Lowest level of a quantum-well structure with 250 meV barriers

In this cross-section the outer rectangles reach to infinity. The inner columns are 3, 4 and 4 nm wide, and the inner rows, from the top, 6 and 3 nm high.

  1    2   [3]  [4]   5
 [6]  [7]  [8]  [9] [10]
[11] [12] [13] [14]  15
 16  [17]  18  [19]  20

Brackets mark the well material, with V = 0 and effective mass m = 0.067. Elsewhere V = 250 meV and m = 0.092. Bound the lowest level E of −∇·c∇ + V in the plane, where c = (38.1/m) meV·nm², and its binding energy below the continuum of the quantum wells. Then bound the probabilities of some well-occupied rectangles.

Bounds, including those on the binding energy and probabilities, are rounded outwards (lower ones down, upper ones up). Gaps, binding energies and the probabilities' ranges come from the printed bounds.

In meV and nm, c = 568.7 in the well and 414.1 outside. Motion along any one column or row costs at least that line's one-dimensional lowest level ε.

line | well widths | ε ≥
column 1, 6, 11, 16 | 9 nm | 35.5
column 2, 7, 12, 17 | unbounded | 0
column 3, 8, 13, 18 | unbounded | 0
column 4, 9, 14, 19 | unbounded | 0
column 5, 10, 15, 20 | 6 nm | 61
row 1, 2, 3, 4, 5 | 8 nm | 41.9
row 6, 7, 8, 9, 10 | unbounded | 0
row 11, 12, 13, 14, 15 | unbounded | 0
row 16, 17, 18, 19, 20 | 3 nm and 4 nm | 95.2

The outermost lines put the continuum's edge between 35.5721 and 35.5722. With ε as the potential along the other axis, and the smaller c throughout, the adiabatic bound is E ≥ 13.5 by columns and 19.1 by rows. Hard walls around a 9 nm strip give E ≤ 568.7×π²/81 ≤ 69.3, too high to show binding.

Hersch's method gives each shared border its own number p, and adds p∫ψ² over that border to the energy on one side and −p∫ψ² on the other, which changes nothing in total. Each rectangle then separates into intervals with these Robin coefficients at their ends (c∂ψ/∂n + pψ = 0), and E is at least the lowest rectangle's level. The table gives each interval's two coefficients and its ground state, with rounded constants and coordinates measured within the rectangle, and adds up the exact levels, each rounded down.

rectangle | x ends: ground state | y ends: ground state | level ≥
1 | (open, −34): exp(0.0821x) | (−298, open): exp(−0.720y) | 250 − 2.8 − 214.5 = 32.7
2 | (34, −236): cosh(0.595x + 0.14) | (−172, open): exp(−0.415y) | 250 − 146.5 − 71.5 = 32.0
3 | (236, 4): sin(0.260x + 0.56) | (−64, open): exp(−0.113y) | 38.3 − 7.3 = 31.0
4 | (−4, 248): sin(0.254(4−x) + 0.53) | (−54, open): exp(−0.0950y) | 36.6 − 5.2 = 31.4
5 | (−248, open): exp(−0.599x) | (−168, open): exp(−0.406y) | 250 − 148.6 − 68.2 = 33.2
6 | (open, −46): exp(0.0809x) | (52, 298): sin(0.247(6−y) + 0.44) | −3.8 + 34.7 = 30.9
7 | (46, −30): cos(0.0705x − 0.85) | (56, 172): cos(0.224y − 0.41) | 2.8 + 28.6 = 31.4
8 | (30, 24): cos(0.152x − 0.33) | (56, 64): cos(0.178y − 0.51) | 13.0 + 18.0 = 31.0
9 | (−24, 98): cos(0.146x + 0.28) | (74, 54): cos(0.183y − 0.62) | 12.1 + 19.0 = 31.1
10 | (−98, open): exp(−0.172x) | (232, 168): cos(0.291y − 0.95) | −16.9 + 48.0 = 31.1
11 | (open, −46): exp(0.0809x) | (278, −52): sin(0.249y + 0.47) | −3.8 + 35.3 = 31.5
12 | (46, 4): cos(0.166x − 0.45) | (160, −56): sin(0.167y + 0.54) | 15.5 + 15.9 = 31.4
13 | (−4, 20): cos(0.0809x + 0.087) | (234, −56): sin(0.220y + 0.49) | 3.7 + 27.4 = 31.1
14 | (−20, 182): sin(0.207(4−x) + 0.57) | (162, −74): sin(0.112y + 0.37) | 24.3 + 7.1 = 31.4
15 | (−182, open): exp(−0.439x) | (84, −232): cosh(0.577y + 0.37) | 250 − 80.0 − 138.1 = 31.9
16 | (open, −112): exp(0.270x) | (open, −278): exp(0.671y) | 250 − 30.3 − 186.7 = 33.0
17 | (112, 146): cos(0.367x − 0.49) | (open, −160): exp(0.281y) | 76.7 − 45.1 = 31.6
18 | (−146, −126): cosh(0.457(4−x) − 0.80) | (open, −234): exp(0.565y) | 250 − 86.5 − 132.3 = 31.2
19 | (126, 288): cos(0.370x − 0.54) | (open, −162): exp(0.285y) | 77.8 − 46.2 = 31.6
20 | (−288, open): exp(−0.695x) | (open, −84): exp(0.203y) | 250 − 200.3 − 17.1 = 32.6

Hence E ≥ 30.9, set by rectangle 6. Subdividing tightens this. Each row below uses the optimal p on its grid for the lower bound, and Rayleigh–Ritz with piecewise biquadratic functions for the upper one. Those end in exponential tails.

parts per inner side | per open side | numbers p | lower | upper | gap/binding | time
1 | 1 | 31 | 31.31 | 36.96 | 188% | 6 ms
2 | 2 | 142 | 32.28 | 32.88 | 20% | 20 ms
4 | 4 | 604 | 32.480 | 32.577 | 3.2% | 50 ms
8 | 8 | 2488 | 32.542 | 32.568 | 0.86% | 0.3 s
16 | 17 | 10676 | 32.5600 | 32.5663 | 0.21% | 1.9 s

It binds by 3.0058 to 3.0122 meV (the table divides by the first), where the adiabatic bound allows 16.5 and the certificate 4.7.

Add a potential ±v where the ground state has probability P. As a trial state it gives E(±v) ≤ E ± vP, so with E ≤ 32.5663, Hersch's lower bounds on E(+v) and E(−v) confine P.

place | v | E(+v) ≥ | E(−v) ≥ | proved range of P | best trial state
6 | 1 | 32.7196 | 32.3472 | 15.3% to 22.0% | 18.6%
8 | 2 | 32.8770 | 32.1954 | 15.5% to 18.6% | 17.0%
9 | 2 | 32.7808 | 32.2925 | 10.7% to 13.7% | 12.2%
7 | 5 | 33.0113 | 32.0408 | 8.9% to 10.6% | 9.7%
the barrier | 5 | 32.7274 | 32.3536 | 3.2% to 4.3% | 3.7%